Completing the square for a quartic-plus-sextic potential in five dimensions

(a) A particle in five dimensions has H = −∇² + V with V = 4r⁶ + 4r⁴ (ħ²/2m = 1). E₀ is its lowest energy. Bound E₀ from below by factorizing H, and from above by a trial state.
(b) As in (a), with V = 4r⁶ + 9r⁴.

Bounds are rounded outwards (lower ones down, upper ones up). Gaps, and the percentages by which bounds miss, come from the rounded numbers as printed.

(a) The ground state has no node, so work among radial states. Here ∇²ψ = ψ″ + 4ψ′/r, with weight r⁴.

For real W(r), integrating ‖ψ′ + Wψ‖² by parts gives H = A†A + U, with A = d/dr + W and U = V + div W − W², where div W = W′ + 4W/r (it is enough to treat ψ that vanish near r = 0). As A†A ≥ 0, E₀ ≥ inf U, and a number lies under U if the difference can be written with no negative term.

With W = ar, U = 4r⁶ + 4r⁴ − a²r² + 5a, and inf U is largest near a = 3.47. For W = 7r/2,
  div W = 35/2 and W² = 49r²/4
  U = 4r⁶ + 4r⁴ − 49r²/4 + 35/2
  U − 61/5 = 4r⁶ + 4r⁴ − 49r²/4 + 53/10 = 4r²(r² − 3/4)² + 10(r² − 29/40)² + 7/160 ≥ 0
so E₀ ≥ 61/5 = 12.2.

With W = br³ + ar, U = (4 − b²)r⁶ + (4 − 2ab)r⁴ + (7b − a²)r² + 5a, and inf U is largest near a = 2.82 and b = 1.37. For W = 4r³/3 + 17r/6,
  div W = 28r²/3 + 85/6 and W² = 16r⁶/9 + 68r⁴/9 + 289r²/36
  U = 20r⁶/9 − 32r⁴/9 + 47r²/36 + 85/6
  U − 225/16 = 20r⁶/9 − 32r⁴/9 + 47r²/36 + 5/48 = (r² − 5/6)²(20r²/9 + 4/27) + r²/108 + 5/3888 ≥ 0
so E₀ ≥ 225/16 > 14.062.

Upper bound. The mean energy of any trial state is at least E₀. The state ψ = e^(−ar²/2) has ⟨rⁿ⁺²⟩/⟨rⁿ⟩ = (n + 5)/(2a), and kinetic energy 5a/2. So ⟨H⟩ = 5a/2 + 315/(2a³) + 35/a², which has a minimum near a = 4.18, and a = 4 gives E₀ ≤ 10 + 315/128 + 35/16 = 1875/128 < 14.649.

A more flexible state does better. Take ψ = (1 + 3r²)φ with φ = e^(−3r²), so that ψ′/φ = −18r³. Averaging over the normalized φ², ⟨rⁿ⁺²⟩/⟨rⁿ⟩ = (n + 5)/12, so ⟨r²⟩ = 5/12, ⟨r⁴⟩ = 35/144, ⟨r⁶⟩ = 35/192, ⟨r⁸⟩ = 385/2304 and ⟨r¹⁰⟩ = 5005/27648. Then
  norm = ⟨9r⁴ + 6r² + 1⟩ = 35/16 + 5/2 + 1 = 91/16
  kinetic = ⟨324r⁶⟩ = 945/16
  potential = ⟨36r¹⁰ + 60r⁸ + 28r⁶ + 4r⁴⟩ = 5005/768 + 1925/192 + 245/48 + 35/36 = 52115/2304
and E₀ ≤ (945/16 + 52115/2304)/(91/16) = 26885/1872 < 14.362.

So 14.062 ≤ E₀ ≤ 14.362, a gap of 2.1% of the zero-point energy. Numerically (uncertified) E₀ ≈ 14.3015. On the same scale the lower bounds 12.200 and 14.062 miss it by 15% and 1.7%, and the upper bounds 14.649 and 14.362 by 2.4% and 0.42%. In the numerical state, and for the last W, ⟨A†A⟩ makes up 3% of E₀ − 225/16 and ⟨U − 225/16⟩ the other 97%.

(b) With W = ar, U = 4r⁶ + 9r⁴ − a²r² + 5a, and inf U is largest near a = 3.99. For W = 4r,
  div W = 20 and W² = 16r²
  U = 4r⁶ + 9r⁴ − 16r² + 20
  U − 72/5 = 4r⁶ + 9r⁴ − 16r² + 28/5 = 4r²(r² − 1/2)² + 13(r² − 17/26)² + 11/260 ≥ 0
so E₀ ≥ 72/5 = 14.4.

With W = br³ + ar, U = (4 − b²)r⁶ + (9 − 2ab)r⁴ + (7b − a²)r² + 5a, and inf U is largest near a = 3.30 and b = 1.66. For W = 33r³/20 + 33r/10,
  div W = 231r²/20 + 33/2 and W² = 1089r⁶/400 + 1089r⁴/100 + 1089r²/100
  U = 511r⁶/400 − 189r⁴/100 + 33r²/50 + 33/2
  U − 247/15 = 511r⁶/400 − 189r⁴/100 + 33r²/50 + 1/30 = (511/400)r²(r² − 3/4)² + (21/800)(r² − 125/112)² + 547/860160 ≥ 0
so E₀ ≥ 247/15 > 16.466.

Upper bound. The state ψ = e^(−ar²/2) has ⟨rⁿ⁺²⟩/⟨rⁿ⟩ = (n + 5)/(2a), and kinetic energy 5a/2. So ⟨H⟩ = 5a/2 + 315/(2a³) + 315/(4a²), which has a minimum near a = 4.69, and a = 5 gives E₀ ≤ 25/2 + 63/50 + 63/20 = 1691/100 = 16.91.

A more flexible state does better. Take ψ = (1 + 13r²/6)φ with φ = e^(−13r²/4), so that ψ′/φ = −169r³/12 − 13r/6. Averaging over the normalized φ², ⟨rⁿ⁺²⟩/⟨rⁿ⟩ = (n + 5)/13, so ⟨r²⟩ = 5/13, ⟨r⁴⟩ = 35/169, ⟨r⁶⟩ = 315/2197, ⟨r⁸⟩ = 3465/28561 and ⟨r¹⁰⟩ = 3465/28561. Then
  norm = ⟨169r⁴/36 + 13r²/3 + 1⟩ = 35/36 + 5/3 + 1 = 131/36
  kinetic = ⟨28561r⁶/144 + 2197r⁴/36 + 169r²/36⟩ = 455/16 + 455/36 + 65/36 = 6175/144
  potential = ⟨169r¹⁰/9 + 715r⁸/12 + 43r⁶ + 9r⁴⟩ = 385/169 + 63525/8788 + 13545/2197 + 315/169 = 154105/8788
and E₀ ≤ (6175/144 + 154105/8788)/(131/36) < 16.604.

So 16.466 ≤ E₀ ≤ 16.604, a gap of 0.83% of the zero-point energy. Numerically (uncertified) E₀ ≈ 16.5617. On the same scale the lower bounds 14.400 and 16.466 miss it by 13% and 0.58%, and the upper bounds 16.910 and 16.604 by 2.1% and 0.26%. In the numerical state, and for the last W, ⟨A†A⟩ makes up 1% of E₀ − 247/15 and ⟨U − 247/15⟩ the other 99%.